Local energies of the spin-½ Ising bond-alternating chain with a field along x and a staggered field along z

Each cell n ∈ ℤ has spins aₙ and bₙ of length ½ (ħ = 1), and

H = Σₙ [aᶻₙbᶻₙ + 1.5 bᶻₙaᶻₙ₊₁ − aˣₙ − bˣₙ + 0.5 aᶻₙ − 0.5 bᶻₙ].

Bound the ground-state energy per cell, e, by Barta's inequality with Jastrow functions.

Bounds are rounded outwards (lower ones down, upper ones and ⟨H⟩ up), but a fraction's decimal after ≈ is rounded to the nearest. Gaps come from the printed bounds.

No off-diagonal element in the z basis is positive. The ground state is then nonnegative, so for any ψ > 0, e is an average of the local energy Hψ/ψ per cell over configurations, and at least its minimum. A pattern lists the sites in the order a₁, b₁, a₂, … and repeats.

For ψ = 1 the local energy is −0.375 on ↑↑, −1.125 on ↑↓, −2.125 on ↓↑, −0.75 on ↑↑↑↓, −37/24 on ↑↑↓↑↓↑ and −35/24 on ↑↑↓↑↓↓, and a search of all patterns finds nothing lower than −2.125.

For ψ = Πₙ u^(aᶻₙ) v^(bᶻₙ), lowering aᶻₙ multiplies ψ by u⁻¹; lowering bᶻₙ, by v⁻¹.

pattern | local energy | at u = 3/5, v = 3/2
↑↑ | 0.625 − 0.5(u⁻¹ + v⁻¹) | −0.5417
↑↓ | −0.125 − 0.5(u⁻¹ + v) | −1.7083
↓↑ | −1.125 − 0.5(v⁻¹ + u) | −1.7583
↓↓ | 0.625 − 0.5(v + u) | −0.4250
↑↑↓↑↓↓ | −11/24 − (1/6)(u⁻¹ + v) − (1/3)(v⁻¹ + u) | −1.4083

Each piece of the local energy depends on at most two consecutive spins, so a configuration is a path through overlapping words, and the lowest is a cycle. The table shows a few, including the lowest from a search of them all, the pattern ↓↑, so e ≥ −211/120 ≈ −1.7583.

For ψ = Πₙ u^(aᶻₙ) v^(bᶻₙ) w^(2 (aᶻₙbᶻₙ + bᶻₙaᶻₙ₊₁)), lowering aᶻₙ multiplies ψ by u⁻¹ w^(−2bᶻₙ₋₁ − 2bᶻₙ); lowering bᶻₙ, by v⁻¹ w^(−2aᶻₙ − 2aᶻₙ₊₁).

pattern | local energy | at u = 1/2, v = 2, w = 4/5
↑↑ | 0.625 − 0.5(u⁻¹w⁻² + v⁻¹w⁻²) | −1.3281
↑↓ | −0.125 − 0.5(u⁻¹w² + vw²) | −1.4050
↓↑ | −1.125 − 0.5(v⁻¹w² + uw²) | −1.4450
↓↓ | 0.625 − 0.5(vw⁻² + uw⁻²) | −1.3281
↑↑↓↑↓↓ | −11/24 − (1/6)(u⁻¹ + v⁻¹ + v⁻¹w² + v + u + uw²) | −1.3983

With words of three spins, the search finds no cycle below the pattern ↓↑, so e ≥ −1.445.

A matrix-product state of bond dimension 4 gives e ≤ −1.410862. Each row below optimizes one factor for every product of z components of its type. Distances count places in the order above. The factors printed above were simplified, so a row of the same type can do better. A gap is the distance to −1.410862 as a fraction of |e| ≈ 1.410862.

products | factors | e ≥ | gap | some lowest patterns | ⟨H⟩ in ψ | time
one site | 2 | −1.744 | 24% | ↑↓, ↓↑ | −1.243 | 0.01 s
pairs, distance ≤ 1 | 4 | −1.426 | 1.1% | ↑↑, ↑↓, ↓↑ | −1.4087 | 0.01 s
pairs, distance ≤ 2 | 6 | −1.4170 | 0.44% | ↑↓, ↓↑, ↑↑↓↓ | −1.4097 | 0.01 s
pairs, distance ≤ 3 | 8 | −1.4155 | 0.33% | ↑↓, ↓↑, ↑↑↓↑ | −1.41033 | 0.04 s
pairs, distance ≤ 4 | 10 | −1.4152 | 0.31% | ↑↓, ↓↑, ↑↑↓↑↑↓ | −1.41044 | 0.04 s
pairs, distance ≤ 5 | 12 | −1.4151 | 0.30% | ↑↓, ↓↑, ↑↑↓↑↑↓ | −1.41044 | 0.2 s
pairs, distance ≤ 6 | 14 | −1.4151 | 0.30% | ↑↓, ↓↑, ↑↑↓↑↓↓ | not computed | 0.4 s
degree ≤ 4, distance ≤ 2 | 8 | −1.4122 | 0.095% | ↑↓, ↓↑, ↑↑↓↓ | −1.41083 | 0.03 s
degree ≤ 4, distance ≤ 3 | 16 | −1.41102 | 0.011% | ↑↑, ↑↓, ↓↑ | −1.41086 | 0.1 s

So local energies and that state give −1.41102 ≤ e ≤ −1.410862. The lower bound comes from the optimized factors of the row “degree ≤ 4, distance ≤ 3”, by a separate certificate that is not printed. For comparison, locally translation-invariant density matrices on seven spins give e ≥ −1.410863 (0.4 s). Altogether, with those density matrices, −1.410863 ≤ e ≤ −1.410862.